Casimir bounds for V₆Cr₆ as a 12-site fragment of the square lattice

Sites 1, 2, 6, 7, 11, 12 are V⁴⁺ (s = 1/2); sites 3, 4, 5, 8, 9, 10 are Cr³⁺ (s = 3/2). H = Σ J Sᵢ·Sⱼ over 15 bonds (model values, cm⁻¹):
J = 100 on 1–2, 6–7, 11–12
J = 30 on 1–3, 2–4, 5–6, 7–8, 9–11, 10–12
J = 10 on 3–6, 4–7, 6–9, 7–10
J = 4 on 3–4, 9–10
Bound E₀, the lowest of its 262,144 energies, by splitting H into solvable pieces.

Bounds are rounded outwards (lower ones down, upper ones up). Gaps, the slack and its shares come from the printed numbers.

If H is a sum of pieces, E₀ is at least the sum of their lowest eigenvalues. S(A) sums the spins on the sites A, so S(A)² = Σ s(s+1) + 2Σ Sᵢ·Sⱼ. Two such spins of sizes a and b, coupled to c (written a ⊗ b → c), have S(A)·S(B) = [c(c+1) − a(a+1) − b(b+1)]/2. Images are under the 4 symmetries generated by (1 2)(3 4)(5 8)(6 7)(9 10)(11 12) and (1 11)(2 12)(3 9)(4 10).

Minimizing each bond, E₀ ≥ −3×100×(1/2)×(1/2 + 1) − 6×30×(1/2)×(3/2 + 1) − 2×4×(3/2)×(3/2 + 1) − 4×10×(1/2)×(3/2 + 1) = −530. That would need S₆·S(3,5,7,9) = −3×1.25 − 0.75 = −4.5, below its minimum −3.

A star is a site with some of its neighbours. A linear program shares the couplings among stars:
  30 S₁·S(2,3) ≥ −30×(1/2)×(2 + 1) = −45; likewise S₂·S(1,4), S₁₁·S(9,12) and S₁₂·S(10,11)
  10 S₆·S(3,7) ≥ −10×(1/2)×(2 + 1) = −15; likewise S₆·S(7,9), S₇·S(4,6) and S₇·S(6,10)
  30 S₆·S(5,7) ≥ −30×(1/2)×(2 + 1) = −45; likewise S₇·S(6,8)
  40 S₁·S₂ ≥ −40×(1/2)×(1/2 + 1) = −30; likewise S₁₁·S₁₂
  4 S₃·S₄ ≥ −4×(3/2)×(3/2 + 1) = −15; likewise S₉·S₁₀
Pairs in several pieces get their full J: 40 + 2×30 = 100 on 1–2; 2×30 + 4×10 = 100 on 6–7 (and pairs equivalent by symmetry). So E₀ ≥ −4×45 − 4×15 − 2×45 − 2×30 − 2×15 = −420. Bicliques such as S(1,4)·S(2,3) gain nothing.

Any state's mean energy bounds E₀ from above. A collinear state with 2, 3, 5, 7, 9, 12 down satisfies every bond and gives −3×25 − 6×22.5 − 2×9 − 4×7.5 = −258. In a coupled state Sᵢ acts as gᵢS(A) (projection theorem), with g = 1 at first. Joining A to B adds the energy K times the product S(A)·S(B), where K = Σ J gᵢgⱼ over the bonds between them:
  Align S(1,4) to 2: g = 1/4 for s = 1/2 and 3/4 for s = 3/2.
  Align S(2,3) to 2: g = 1/4 for s = 1/2 and 3/4 for s = 3/2.
  Align S(5,7) to 2: g = 1/4 for s = 1/2 and 3/4 for s = 3/2.
  Align S(6,8) to 2: g = 1/4 for s = 1/2 and 3/4 for s = 3/2.
  Align S(9,12) to 2: g = 1/4 for s = 1/2 and 3/4 for s = 3/2.
  Align S(10,11) to 2: g = 1/4 for s = 1/2 and 3/4 for s = 3/2.
  S(1,4) with S(2,3), 2 ⊗ 2 → 0: product (0 − 6 − 6)/2 = −6, K = 100×(1/4)×(1/4) + 2×30×(1/4)×(3/4) + 4×(3/4)×(3/4) = 19.75, energy −118.5.
  S(5,7) with S(6,8), 2 ⊗ 2 → 0: product (0 − 6 − 6)/2 = −6, K = 2×30×(1/4)×(3/4) + 100×(1/4)×(1/4) = 17.5, energy −105.
  S(9,12) with S(10,11), 2 ⊗ 2 → 0: product (0 − 6 − 6)/2 = −6, K = 4×(3/4)×(3/4) + 2×30×(1/4)×(3/4) + 100×(1/4)×(1/4) = 19.75, energy −118.5.
So E₀ ≤ −2×118.5 − 105 = −342, with S = 0.

method | certified E₀ | relative gap to −365.31
15 bonds | ≥ −530.00 | 45%
+ 42 stars | ≥ −420.00 | 15%
+ 4 bicliques | ≥ −420.00 | 15%
+ mixtures of S(A)², S(B)², S(A)·S(B) on pairs, ≤ 6 connected sites, stars or bicliques (0.1 s) | ≥ −420.00 | 15%
SDP, ⟨O†O⟩ ≥ 0 for O linear in the spins (22 moments, <0.1 s) | ≥ −623.96 | 71%
SDP, O quadratic (519 moments, 0.4 s) | ≥ −365.93 | 0.17%
collinear | ≤ −258.00 | 29%
coupled | ≤ −342.00 | 6.4%
matrix-product state (53 multiplets kept, S = 0, 0.6 s) | ≤ −365.31 | 0

Uncertified ⟨Sᵢ·Sⱼ⟩, averaged over images, in the matrix-product state (coupled state in brackets): −0.52 (−0.38) on 1–2, −0.91 (−1.13) on 1–3, −3.21 (−3.38) on 3–4, −0.57 (0.00) on 3–6, −0.95 (−1.13) on 5–6, −0.46 (−0.38) on 6–7. The last split's slack, −365.31 + 420 = 54.69, divides among its pieces by how far their means in that state (from unrounded correlations) exceed their minima:
piece | mean | minimum | share with images
10 S₆·S(3,7) | −10.33 | −15 | 34%
40 S₁·S₂ | −21.0 | −30 | 33%
30 S₁·S(2,3) | −42.94 | −45 | 15%
30 S₆·S(5,7) | −42.3 | −45 | 10%
4 S₃·S₄ | −12.8 | −15 | 8%